A one-dimensional cluster A₂B₂ with contact forces

The real line holds two bosons A of mass 9 and two bosons B of mass 5. H = Σpᵢ²/2mᵢ + Σgᵢⱼδ(xᵢ − xⱼ) over six pairs (ħ = 1), where g(AA) = 2, g(AB) = −2 and g(BB) = −3. Is A₂B₂ stable, and where is the bottom E of its spectrum?

Decimal bounds, including those on the margin of stability, are rounded outwards (lower ones down, upper ones up). Percentages come from the printed bounds.

A pair of reduced mass μ has the cusp exp(−κ|x|), with κ = −μg: κ(AA) = −2 × 9/2 = −9, κ(AB) = 2 × 45/14 = 45/7 and κ(BB) = 3 × 5/2 = 15/2. So AB is bound at −½ × 45/7 × 2 = −45/7 and B₂ is bound at −½ × 15/2 × 3 = −45/4.

Hall–Post: the internal kinetic energy is the sum of the pairs' relative ones with weights (mᵢ + mⱼ)/28, and each weight divides that pair's energy. Dropping the AA repulsion leaves E ≥ −4 × (45/7)/(1/2) − (45/4)/(5/14) = −1161/14 ≥ −82.9286.

Barta: E is at least the least Hψ/ψ of any positive ψ. The product ψ of the six cusps cancels every δ, and decays in each gap at the rate a = Σκ of the pairs spanning it. With vᵢ = −∂ᵢ ln ψ/mᵢ, the four orderings up to reflection have
ordering | a | v | Hψ/ψ = −Σ½mv² | probability
AABB | 27/7, 180/7, 285/14 | −3/7, −17/7, 15/14, 57/14 | −81/98 − 2601/98 − 1125/392 − 16245/392 = −2007/28 | 0.1058
ABAB | 27/7, 159/14, 285/14 | −3/7, −3/2, −1, 57/14 | −81/98 − 45/8 − 9/2 − 16245/392 = −1467/28 | 0.2395
ABBA | 27/7, 159/14, 27/7 | −3/7, −3/2, 3/2, 3/7 | −81/98 − 45/8 − 45/8 − 81/98 = −2529/196 | 0.6320
BAAB | 285/14, 159/14, 285/14 | −57/14, 1, −1, 57/14 | −16245/392 − 9/2 − 9/2 − 16245/392 = −18009/196 | 0.0227
The least value, in BAAB, proves E ≥ −18009/196 ≥ −91.8827. The probabilities go as 1/Πa, halved for ABBA and BAAB with no separate mirror image, and averaging with their unrounded values gives E ≤ −30.3704.

The v need not be a gradient. Squaring ∂ᵢ + mᵢvᵢ proves E ≥ −max Σ½mv² whenever the separation speeds of two neighbours, before and after their exchange, add up to at least −2g: −4 for AA, 4 for AB and 6 for BB. The optimum rounds to this, with v reversed and negated in mirror images.
ordering | v | Σ½mv²
AABB | −0.06, −2.06, 0.41, 3.41 | 48.6029
ABAB | −1.51, −1.32, 0.21, 3.67 | 48.48715
ABBA | −2.04, −1.5, 1.5, 2.04 | 48.7044
BAAB | −2.81, 1, −1, 2.81 | 48.4805
In AABB, for instance, AA has 2 × (−2) = −4, AB has 2.47 + 1.53 = 4 with ABAB and BB has 2 × 3 = 6. Hence E ≥ −48.7044.

For an upper bound, let the rate in a gap depend freely on the two groups that it separates: a = 10.9 for A–AB₂, 18.5 for B–A₂B, 24.2 for A₂–B₂ and 17.5 for AB–AB.
ordering | probability, rounded to sum to 1 | v | Σ½mv² | contacts Σga
AABB | 0.2523 | −109/90, −133/90, 1.14, 3.7 | 53.90 | 21.8 − 48.4 − 55.5 = −82.1
ABAB | 0.3489 | −109/90, −1.32, −1/9, 3.7 | 45.24 | −21.8 − 35 − 37 = −93.8
ABBA | 0.2960 | −109/90, −1.32, 1.32, 109/90 | 21.91 | −21.8 − 52.5 − 21.8 = −96.1
BAAB | 0.1028 | −3.7, 1/9, −1/9, 3.7 | 68.56 | −37 + 35 − 37 = −39
The unrounded entries give E ≤ −42.9821, and sums of 3, 8 and 24 such functions, with identical particles told apart and then symmetrized, give −43.9697, −44.5021 and −44.6507 (0.93 s).

Against E ≤ −44.6507, relative gaps are 86% for Hall–Post, 106% for Barta and 8.8% for the unrounded v, whose bound is −48.5621 (10 ms). Dropping the AA repulsion lowers that to −56.444. Uncertified, the optimum's multipliers (and the trial state) give probability 0.328 (0.365) to ABAB, 0.348 (0.279) to AABB and 0.165 (0.245) to ABBA, the trial state's three likeliest orderings, while ⟨δ⟩ is 0.99 (3.74) for AA, 8.57 (8.35) for AB and 10.18 (9.98) for BB.

The same bound on the fragments gives thresholds of at least −32.0927 for A + AB₂, −90/7 for AB + AB, at least −12.7065 for B + A₂B and −45/4 for A₂ + B₂. So A₂B₂ is stable, by at least 12.5580, or about 28% of |E|.